Bottom of the lowest band, from local energies, in a hexagonal lattice with space group P6/mmm

A particle in the infinite continuum has H = −∇² + V, where

V = C₁
C₁ = [cos x + cos y + cos(x − y)] cos z

The coordinates are the phases bᵢ·r of the cell's reciprocal basis, so ∇² = ∂x² + ∂x∂y + ∂y² + 0.25∂z², with energies in units of ħ²b₁²/2m. Reciprocal vectors G = (h, j, l) have integer entries, and |G|² = h² + hj + j² + 0.25l². Bound the least energy E₀, which is measured from V's mean.

Bounds are rounded outwards (lower ones down, upper ones up). Percentages come from the printed numbers.

Term by term, V ≥ v = −(1×3) = −3. To improve on E₀ ≥ −3, write H = (∇ + ∇S)†·(∇ + ∇S) + ε, with S real and periodic. Here ε = V + ∇²S − |∇S|² is the local energy of exp(−S). The first term is nonnegative and annihilates exp(−S), so min ε ≤ E₀ ≤ max ε (Barta).

Build S from C₁. Each symmetrized wave C below has −∇²C = tC, so its coefficient in ∇Cᵢ·∇Cⱼ is that in CᵢCⱼ times (tᵢ + tⱼ − t)/2.

wave | t | size at most
C₁ | 1.25 | 3
C₂ = cos x + cos y + cos(x − y) | 1 | 3
C₃ = cos 2z | 1 | 1
C₄ = [cos x + cos y + cos(x − y)] cos 2z | 2 | 3
C₅ = cos(2x − y) + cos(x − 2y) + cos(x + y) | 3 | 3
C₆ = cos 2x + cos 2y + cos(2x − 2y) | 4 | 3
C₇ = [cos(2x − y) + cos(x − 2y) + cos(x + y)] cos 2z | 4 | 3
C₈ = [cos 2x + cos 2y + cos(2x − 2y)] cos 2z | 5 | 3

C₁² = 3/4 + (1/2) C₂ + (3/4) C₃ + (1/2) C₄ + (1/2) C₅ + (1/4) C₆ + (1/2) C₇ + (1/4) C₈, so |∇C₁|² = 15/16 + (3/8) C₂ + (9/16) C₃ + (1/8) C₄ − (1/8) C₅ − (3/16) C₆ − (3/8) C₇ − (5/16) C₈

For S = s₁C₁, ε has mean −0.9375 s₁², and its terms include C₁ times 1 − 1.25 s₁.

The coefficient 0.8 would make ∇²S cancel V. Tuned for a term-by-term estimate, S = 0.31 C₁ gives
ε = −0.09009375 + 0.6125 C₁ − 0.0360375 C₂ − 0.05405625 C₃ − 0.0120125 C₄ + 0.0120125 C₅ + 0.01801875 C₆ + 0.0360375 C₇ + 0.03003125 C₈.
The waves add up to at most 2.3241 in size, so E₀ ≥ −2.415.

Tuned for the true minimum, S = 0.51 C₁ gives
ε = −0.24384375 + 0.3625 C₁ − 0.0975375 C₂ − 0.14630625 C₃ − 0.0325125 C₄ + 0.0325125 C₅ + 0.04876875 C₆ + 0.0975375 C₇ + 0.08128125 C₈.
Subdivision proves −1.315 ≤ ε ≤ 1.09 everywhere.

Since min ε is concave in S, it can be maximized numerically, and then proved by subdivision. The listed waves join S in order of their terms' sizes in the last ε above. The shortfall is measured from the upper end of −0.9195 ≤ E₀ ≤ −0.9194, which Ritz's method and a Schur complement give in 903 fully symmetric functions (the ground state is positive, so it has that symmetry).

waves in S | rounded coefficient of C₁ | E₀ ≥ | relative shortfall | time
C₁ | 0.51 | −1.315 | 43% | 70 ms
+ C₂, C₇ | 0.65 | −1.179 | 28% | 0.4 s
+ C₃, C₆, C₈ | 0.63 | −1.037 | 13% | 0.4 s
+ C₄, C₅ | 0.67 | −1.028 | 12% | 2.1 s
+ 8 more from the previous row's ε | 0.74 | −0.963 | 4.7% | 0.6 s
+ 16 more from the previous row's ε | 0.61 | −0.930 | 1.2% | 1.4 s

Add one wave to C₁ and optimize again, for six of the seven others. C₂ with a rounded coefficient of 0.093 gives E₀ ≥ −1.273 (removing 11% of the shortfall), C₃ with −0.12 gives −1.203 (28%), C₄ with −0.038 gives −1.262 (13%), C₆ with 0.019 gives −1.222 (24%), C₇ with 0.049 gives −1.183 (33%) and C₈ with 0.027 gives −1.188 (32%).

Second-order perturbation theory gives −1²×(3/4)/1.25 ≈ −0.6000, which is provably too high, by about 35% of |E₀|.